An angle-dependent inverse-square term in three dimensions

(a) In polar coordinates in three dimensions, let K = −∇² − 4/r + V(θ)/r² with V = 5 + 9 cos θ + 2 cos²θ (ħ²/2m = 1). Decide whether K is bounded below, and if so enclose its lowest energy E₀.
(b) As in (a), with V = 1 + 9 cos θ + 9 cos²θ.

Bounds are rounded outwards (lower ones down, upper ones up). Gaps and percentages come from the rounded numbers as printed.

(a) Let Λ be the lowest level of the angular operator H = L² + V. The radial problem has Λ/r², so by Hardy's inequality K is bounded below if Λ > −1/4, and not if Λ < −1/4. The ground state of H has no node, so work among functions of θ alone. The angular Laplacian is Δψ = ψ″ + ψ′ cot θ, with weight sin θ. With c = cos θ ∈ [−1, 1], V = 2c² + 9c + 5.

For real W(θ), integrating ‖ψ′ + Wψ‖² by parts gives H = A†A + U, with A = d/dθ + W and U = V + div W − W², where div W = W′ + W cot θ. As A†A ≥ 0, Λ ≥ inf U, and a number lies under U if the difference can be written with no negative term. With W = (bc + a) sin θ, U = b²c⁴ + 2abc³ + (a² − b² + 3b + 2)c² + (−2ab + 2a + 9)c − a² − b + 5, and inf U is largest near a = −2.06 and b = −0.608. For W = (−3c/5 − 41/20) sin θ,
  div W = −9c²/5 − 41c/10 + 3/5 and W² = −9c⁴/25 − 123c³/50 − 1537c²/400 + 123c/50 + 1681/400
  U = 9c⁴/25 + 123c³/50 + 1617c²/400 + 61c/25 + 559/400
  U − 9/10 = (c + 1)[(c + 1/2)²(9c/25 + 987/800) + (81/160)(c + 11/18)²] ≥ 0
so Λ ≥ 9/10 = 0.9.

Take ψ = 1 − 5c/2 + 3c²/2, so that ψ′ = (5/2 − 3c) sin θ. Averaging over the normalized measure, ⟨cⁿ⁺²⟩/⟨cⁿ⟩ = (n + 1)/(n + 3) and odd moments vanish, so ⟨c²⟩ = 1/3, ⟨c⁴⟩ = 1/5 and ⟨c⁶⟩ = 1/7. Then
  norm = ⟨9c⁴/4 − 15c³/2 + 37c²/4 − 5c + 1⟩ = 9/20 + 37/12 + 1 = 68/15
  kinetic = ⟨−9c⁴ + 15c³ + 11c²/4 − 15c + 25/4⟩ = −9/5 + 11/12 + 25/4 = 161/30
  potential = ⟨9c⁶/2 + 21c⁵/4 − 151c⁴/4 + 143c³/4 + 13c²/4 − 16c + 5⟩ = 9/14 − 151/20 + 13/12 + 5 = −173/210
and Λ ≤ (161/30 − 173/210)/(68/15) = 477/476 < 1.003.

So K is bounded below. Its Friedrichs extension has E₀ = −16/(1 + 2√(Λ + 1/4))², which increases with Λ: E₀ ≥ −16/(1 + 2√(23/20))² > −1.618 and E₀ ≤ −16/(1 + 2√(149/119))² < −1.526.

So −1.618 ≤ E₀ ≤ −1.526, a gap of 5.8% of the binding energy. Numerically (uncertified) E₀ ≈ −1.5730. On the same scale the lower bound misses it by 2.9%, and the upper by 3.0%.

(b) With c = cos θ ∈ [−1, 1], V = 9c² + 9c + 1.

With W = (bc + a) sin θ, U = b²c⁴ + 2abc³ + (a² − b² + 3b + 9)c² + (−2ab + 2a + 9)c − a² − b + 1, and inf U is largest near a = −1.54 and b = −1.78. For W = (−9c/5 − 31/20) sin θ,
  div W = −27c²/5 − 31c/10 + 9/5 and W² = −81c⁴/25 − 279c³/50 + 67c²/80 + 279c/50 + 961/400
  U = 81c⁴/25 + 279c³/50 + 221c²/80 + 8c/25 + 159/400
  U − 3/8 = (81/25)(c² + 31c/36 + 1/20)² + (9/250)(c + 41/72)² + 1963/720000 ≥ 0
so Λ ≥ 3/8 > 0.37.

Take ψ = 1 − c, so that ψ′ = sin θ. Averaging over the normalized measure, ⟨cⁿ⁺²⟩/⟨cⁿ⟩ = (n + 1)/(n + 3) and odd moments vanish, so ⟨c²⟩ = 1/3 and ⟨c⁴⟩ = 1/5. Then
  norm = ⟨c² − 2c + 1⟩ = 1/3 + 1 = 4/3
  kinetic = ⟨−c² + 1⟩ = −1/3 + 1 = 2/3
  potential = ⟨9c⁴ − 9c³ − 8c² + 7c + 1⟩ = 9/5 − 8/3 + 1 = 2/15
and Λ ≤ (2/3 + 2/15)/(4/3) = 3/5 = 0.6.

So K is bounded below. Its Friedrichs extension has E₀ = −16/(1 + 2√(Λ + 1/4))², which increases with Λ: E₀ ≥ −16/(1 + 2√(5/8))² = −16/(1 + √10/2)² > −2.41 and E₀ ≤ −16/(1 + 2√(17/20))² = −16/(1 + √85/5)² < −1.97.

So −2.41 ≤ E₀ ≤ −1.97, a gap of 20% of the binding energy. Numerically (uncertified) E₀ ≈ −2.238. On the same scale the lower bound misses it by 7.7%, and the upper by 12%.